Charge transfer with four strictly correlated electrons on 9 sites of a square lattice

A finite lattice model has four electrons, at most two per site. The sites are A (1,0), B (2,0), C (1,1), D (2,1), E (0,2), F (1,2), G (2,2), H (3,2), J (1,3):

    A B
    C D
  E F G H
    J

The Coulomb pair energy 120/r is rounded to w = 120, 85, 60, 54, 42, 40, 38 at squared distances r² = 1, 2, 4, 5, 8, 9, 10. A pair on one site has w = 360. For 0 ≤ x ≤ 1 the mean occupations are ρ = A 1.4 − x, B 1.1 − x, C 0.4, D 0.5, E x, F 0.2, G 0.2, H 0.1 + x, J 0.1. A plan is a mixture of configurations (lists of occupied sites) with these means, and V(x) is the least mean repulsion of any plan.

The pair energies are
    A   B   C   D   E   F   G   H   J
A 360 120 120  85  54  60  54  42  40
B     360  85 120  42  54  60  54  38
C         360 120  85 120  85  54  60
D             360  54  85 120  85  54
E                 360 120  60  40  85
F                     360 120  60 120
G                         360 120  85
H                             360  54
J                                 360

Lower bounds. For a potential u on the sites, let c be the least of repulsion minus summed u over the 414 configurations. Averaging over a plan gives V(x) ≥ c + Σ u_i ρ_i(x), a line of slope u_E + u_H − u_A − u_B. Each u below is optimal at the stated x, and a configuration that attains c is in brackets.
1. At x = 0, u = (433, 427, 189, 183, 18, 67, 61, 12, 0) has c = 890 − 1476 = −586 (AABD) and Σuρ = 1269.8 − 830x, so V ≥ 683.8 − 830x.
2. At x = 1, u = (6, 0, 80, 74, 33, 90, 84, 273, 18) has c = 360 − 386 = −26 (ADEH) and Σuρ = 141.3 + 300x, so V ≥ 115.3 + 300x.
3. Lines 1 and 2 cross at x ≈ 0.50, where u = (133, 130, 152, 149, 18, 67, 64, 15, 0) has c = 524 − 479 = 45 (ABCG) and Σuρ = 492.2 − 230x, so V ≥ 537.2 − 230x.
4. Lines 1 and 3 cross at x ≈ 0.24, where u = (400, 189, 156, 169, 22, 71, 84, 35, 0) has c = 768 − 1073 = −305 (AABG) and Σuρ = 949.3 − 532x, so V ≥ 644.3 − 532x.
5. Lines 2 and 3 cross at x ≈ 0.80, where u = (25, 0, 99, 74, 33, 90, 84, 27, 18) has c = 370 − 169 = 201 (ACHJ) and Σuρ = 150.9 + 35x, so V ≥ 351.9 + 35x.
6. Lines 1 and 4 cross at x ≈ 0.13, where u = (433, 226, 189, 183, 18, 67, 61, 12, 0) has c = 890 − 1275 = −385 (AABD) and Σuρ = 1048.7 − 629x, so V ≥ 663.7 − 629x.
7. Lines 3 and 4 cross at x ≈ 0.35, where u = (337, 130, 152, 149, 18, 67, 64, 15, 0) has c = 664 − 823 = −159 (AADJ) and Σuρ = 777.8 − 434x, so V ≥ 618.8 − 434x.
8. Lines 3 and 5 cross at x ≈ 0.70, where u = (132, 97, 159, 124, 25, 82, 72, 15, 0) has c = 524 − 460 = 64 (ABCG) and Σuρ = 449.4 − 189x, so V ≥ 513.4 − 189x.
9. Lines 2 and 5 cross at x ≈ 0.89, where u = (6, 0, 80, 74, 33, 90, 84, 27, 18) has c = 360 − 140 = 220 (ADEH) and Σuρ = 116.7 + 54x, so V ≥ 336.7 + 54x.
10. Lines 4 and 7 cross at x ≈ 0.26, where u = (361, 150, 156, 169, 22, 71, 84, 35, 0) has c = 735 − 962 = −227 (AADF) and Σuρ = 851.8 − 454x, so V ≥ 624.8 − 454x.
11. Lines 3 and 8 cross at x ≈ 0.58, where u = (124, 122, 151, 149, 17, 74, 72, 15, 0) has c = 524 − 469 = 55 (ABCG) and Σuρ = 473.4 − 214x, so V ≥ 528.4 − 214x.
12. Lines 5 and 8 cross at x ≈ 0.72, where u = (54, 29, 81, 56, 15, 72, 66, 9, 0) has c = 390 − 164 = 226 (ABEG) and Σuρ = 196.4 − 59x, so V ≥ 422.4 − 59x.

Upper bounds. At both ends, and wherever the highest line changes, a plan attains it:
x = 0: 0.4 AABD + 0.2 ABCG + 0.1 ABBF + 0.1 ABCH + 0.1 ABCJ + 0.1 ABDF costs 0.4·890 + 0.2·524 + 0.1·768 + 0.1·475 + 0.1·463 + 0.1·524 = 683.8.
Lines 1 and 6, x = 20.1/201 = 0.1: 0.2 AABD + 0.2 ABCG + 0.2 ABCH + 0.1 AABF + 0.1 ABDE + 0.1 ABDF + 0.1 ABDJ costs 0.2·890 + 0.2·524 + 0.2·475 + 0.1·774 + 0.1·475 + 0.1·524 + 0.1·457 = 600.8.
Lines 6 and 4, x = 19.4/97 = 0.2: 0.3 ABCH + 0.2 ABDE + 0.2 ABDF + 0.1 AABG + 0.1 AADJ + 0.1 ABCG costs 0.3·475 + 0.2·475 + 0.2·524 + 0.1·768 + 0.1·664 + 0.1·524 = 537.9.
Lines 4 and 10, x = 19.5/78 = 0.25: 0.3 ABCH + 0.2 ABDF + 0.15 ABDE + 0.1 AADJ + 0.1 ABCG + 0.1 ABEG + 0.05 AADH costs 0.3·475 + 0.2·524 + 0.15·475 + 0.1·664 + 0.1·524 + 0.1·390 + 0.05·699 = 511.3.
Lines 10 and 7, x = 6/20 = 0.3: 0.3 ABCH + 0.2 ABDF + 0.1 AADJ + 0.1 ABCG + 0.1 ABDE + 0.1 ABEG + 0.1 ADEH costs 0.3·475 + 0.2·524 + 0.1·664 + 0.1·524 + 0.1·475 + 0.1·390 + 0.1·360 = 488.6.
Lines 7 and 3, x = 81.6/204 = 0.4: 0.3 ABCH + 0.2 ABDF + 0.2 ABEG + 0.2 ADEH + 0.1 ACDJ costs 0.3·475 + 0.2·524 + 0.2·390 + 0.2·360 + 0.1·479 = 445.2.
Lines 3 and 11, x = 8.8/16 = 0.55: 0.35 ADEH + 0.15 ABCG + 0.15 ABFH + 0.15 BCEH + 0.1 ACDJ + 0.05 ABDF + 0.05 ABEG costs 0.35·360 + 0.15·524 + 0.15·390 + 0.15·360 + 0.1·479 + 0.05·524 + 0.05·390 = 410.7.
Lines 11 and 8, x = 15/25 = 0.6: 0.3 ADEH + 0.2 BCEH + 0.1 ABCG + 0.1 ABEG + 0.1 ABFH + 0.1 ACDJ + 0.1 ADFH costs 0.3·360 + 0.2·360 + 0.1·524 + 0.1·390 + 0.1·390 + 0.1·479 + 0.1·417 = 400.
Lines 8 and 12, x = 91/130 = 0.7: 0.3 ADEH + 0.2 ADFH + 0.2 BCEH + 0.1 ABEG + 0.1 ACHJ + 0.1 BCEG costs 0.3·360 + 0.2·417 + 0.2·360 + 0.1·390 + 0.1·370 + 0.1·417 = 381.1.
Lines 12 and 5, x = 70.5/94 = 0.75: 0.35 ADEH + 0.15 ADFH + 0.15 BCEG + 0.15 BCEH + 0.05 ACHJ + 0.05 AEFH + 0.05 AEGH + 0.05 BCHJ costs 0.35·360 + 0.15·417 + 0.15·417 + 0.15·360 + 0.05·370 + 0.05·376 + 0.05·370 + 0.05·345 = 378.15.
Lines 5 and 9, x = 15.2/19 = 0.8: 0.3 ADEH + 0.2 ADFH + 0.2 BCEH + 0.1 AEGH + 0.1 BCEG + 0.1 CEHJ costs 0.3·360 + 0.2·417 + 0.2·360 + 0.1·370 + 0.1·417 + 0.1·378 = 379.9.
Lines 9 and 2, x = 221.4/246 = 0.9: 0.4 ADEH + 0.2 CEGH + 0.1 ADFH + 0.1 BCEH + 0.1 BEFH + 0.1 CEHJ costs 0.4·360 + 0.2·444 + 0.1·417 + 0.1·360 + 0.1·370 + 0.1·378 = 385.3.
x = 1: 0.4 ADEH + 0.2 CEGH + 0.1 BEFH + 0.1 CEHH + 0.1 CEHJ + 0.1 DEFH costs 0.4·360 + 0.2·444 + 0.1·370 + 0.1·633 + 0.1·378 + 0.1·444 = 415.3.
Mixing neighbouring plans attains it in between, so V is exact throughout. Its greatest sag below its end-to-end chord is 131.2, and relative to that the largest gap was 118% with 2 lines, 25% with 3, 20% with 4, 7.1% with 5 or 6, 3.7% with 7 and 2.1% with 8 to 11.

At a kink two potentials are optimal, so their difference stops a combination of counts n from fluctuating:
x | slope | in every optimal plan
0.1 | −830 → −629 | n(B) = 1
0.2 | −629 → −532 | 56n(GH) + 37n(EF) + 33n(J) + 19n(D) − 4n(B) = 52, and also n(BJ) = 1
0.25 | −532 → −454 | n(AB) = 2
0.3 | −454 → −434 | 5n(J) + 4n(CEF) − n(A) = 3, and also n(CEFJ) = 1
0.4 | −434 → −230 | n(A) = 1
0.55 | −230 → −214 | 8n(G) + 7n(F) − n(CE) − 8n(B) − 9n(A) = −10
0.6 | −214 → −189 | 33n(BD) + 8n(GHJ) = 41
0.7 | −189 → −59 | 39n(J) + 36n(GH) + 34n(EF) + 5n(BD) = 75, and also n(GH) = 1
0.75 | −59 → 35 | n(AB) = 1
0.8 | 35 → 54 | n(AC) = 1
0.9 | 54 → 300 | n(H) = 1
For any bias b between 54 and 300, V(x) − bx is least at x = 0.9.